Quantum Max Cut on a 3×4 grid, with weights

On 12 qubits, hᵢⱼ = (1 − SWAPᵢⱼ)/2 projects on a singlet. Bound the top eigenvalue λ of Σ w hᵢⱼ over the 17 edges:
w = 3 on 3–4, 7–8, 7–11, 8–12, 9–10
w = 2 on 1–2, 1–5, 2–3, 2–6, 3–7, 5–6, 6–7, 10–11
w = 1 on 4–8, 5–9, 6–10, 11–12

Bounds are rounded outwards (lower ones down, upper ones up). Percentages come from the printed bounds, and the share of λ that the matching achieves is rounded down.

Any state's score bounds λ from below. A maximum cut, {1,3,6,8,9,11} | {2,4,5,7,10,12}, takes every edge, and scores 35/2 as a product state. Singlets on the matching 1–2, 3–4, 5–6, 7–11, 8–12, 9–10 leave 1/4 on the other edges, and score 16 + 19/4 = 20.75.

From above, a star of d edges has Σh ≤ (d+1)/2, so the positive parts of 2⟨h⟩ − 1 form a fractional matching. Its dual, yᵢ + yⱼ ≥ w with y = 3 on {3,8,11}, 2 on {1,6,10} and 1 on {9} (0 elsewhere), gives λ ≤ (35 + 16)/2 = 25.5.

Squares of Hermitian operators are nonnegative, and expand by h² = h and {hᵢⱼ, hᵢₖ} = (hᵢⱼ + hᵢₖ − hⱼₖ)/2.
  (5 − 3(h₁,₂ + h₂,₆) − h₂,₃)² = 25 − 15(h₁,₂ + h₂,₆) − 6h₂,₃ − 1.5(h₁,₃ + h₃,₆) − 4.5h₁,₆, weight 42
  (4 − (h₂,₃ + h₃,₇) − 3h₃,₄)² = 16 − 5(h₂,₃ + h₃,₇) − 12h₃,₄ − 1.5(h₂,₄ + h₄,₇) − 0.5h₂,₇, weight 79
  (5 − 3(h₁,₅ + h₅,₆) − h₅,₉)² = 25 − 15(h₁,₅ + h₅,₆) − 6h₅,₉ − 4.5h₁,₆ − 1.5(h₁,₉ + h₆,₉), weight 18
  (7 − 4(h₁,₅ + h₅,₆) − 2h₅,₉)² = 49 − 28(h₁,₅ + h₅,₆) − 16h₅,₉ − 8h₁,₆ − 4(h₁,₉ + h₆,₉), weight 13
  (8 − h₃,₇ − 3(h₆,₇ + h₇,₈) − 5h₇,₁₁)² = 64 − 9.5h₃,₇ − 25.5(h₆,₇ + h₇,₈) − 37.5h₇,₁₁ − 1.5(h₃,₆ + h₃,₈) − 2.5h₃,₁₁ − 4.5h₆,₈ − 7.5(h₆,₁₁ + h₈,₁₁), weight 25
  (3 − (h₄,₈ + h₇,₈) − 2h₈,₁₂)² = 9 − 3.5(h₄,₈ + h₇,₈) − 6h₈,₁₂ − 0.5h₄,₇ − (h₄,₁₂ + h₇,₁₂), weight 91
  (5 − h₆,₁₀ − 4h₉,₁₀ − 2h₁₀,₁₁)² = 25 − 6h₆,₁₀ − 18h₉,₁₀ − 11h₁₀,₁₁ − 2h₆,₉ − h₆,₁₁ − 4h₉,₁₁, weight 53
  (5 − 3h₇,₁₁ − 2(h₁₀,₁₁ + h₁₁,₁₂))² = 25 − 15h₇,₁₁ − 11(h₁₀,₁₁ + h₁₁,₁₂) − 3(h₇,₁₀ + h₇,₁₂) − 2h₁₀,₁₂, weight 1
  (4 − 3h₈,₁₂ − 2h₁₁,₁₂)² = 16 − 12h₈,₁₂ − 9h₁₁,₁₂ − 3h₈,₁₁, weight 34
The weighted sum is ≥ 0, with constant 42×25 + 79×16 + 18×25 + 13×49 + 25×64 + 91×9 + 53×25 + 25 + 34×16 = 7714. Dropping non-edges, each coefficient of −h should reach 318w:
  1–2: 42×15 = 630, short by 6
  1–5: 18×15 + 13×28 = 634, short by 2
  2–3: 42×6 + 79×5 = 647
  2–6: 42×15 = 630, short by 6
  3–4: 79×12 = 948, short by 6
  3–7: 79×5 + 25×9.5 = 632.5, short by 3.5
  4–8: 91×3.5 = 318.5
  5–6: 18×15 + 13×28 = 634, short by 2
  5–9: 18×6 + 13×16 = 316, short by 2
  6–7: 25×25.5 = 637.5
  6–10: 53×6 = 318
  7–8: 25×25.5 + 91×3.5 = 956
  7–11: 25×37.5 + 15 = 952.5, short by 1.5
  8–12: 91×6 + 34×12 = 954
  9–10: 53×18 = 954
  10–11: 53×11 + 11 = 594, short by 42
  11–12: 11 + 34×9 = 317, short by 1
Since h ≤ 1, λ ≤ (7714 + 72)/318 < 24.4843.

Diagonalization certifies 23.3865 ≤ λ ≤ 23.3866. Measured from the lower end, the stars are 9.0% off and these squares 4.7%. At level k of a hierarchy, a semidefinite program finds the best sum of squares of degree-k polynomials in Paulis or swaps:
  Pauli level 1 (66 moments): λ ≤ 35.0001, 50% off
  swap level 1 (1551 moments, 1 s): λ ≤ 23.5119, 0.54% off
  Pauli level 2 (1551 moments, 2 s): λ ≤ 23.4290, 0.18% off

Uncertified ⟨h⟩ at swap level 1 (in brackets, the top eigenstate): 0.73 (0.73) on 1–2, 0.73 (0.74) on 1–5, 0.48 (0.46) on 2–3, 0.69 (0.68) on 2–6, 0.89 (0.91) on 3–4, 0.46 (0.45) on 3–7, 0.44 (0.41) on 4–8, 0.69 (0.70) on 5–6, 0.48 (0.44) on 5–9, 0.50 (0.47) on 6–7, 0.43 (0.43) on 6–10, 0.58 (0.58) on 7–8, 0.77 (0.78) on 7–11, 0.85 (0.86) on 8–12, 0.89 (0.91) on 9–10, 0.51 (0.47) on 10–11, 0.59 (0.58) on 11–12.

By the printed squares alone, the matching achieves 20.75/24.4843 ≥ 84.7% of λ.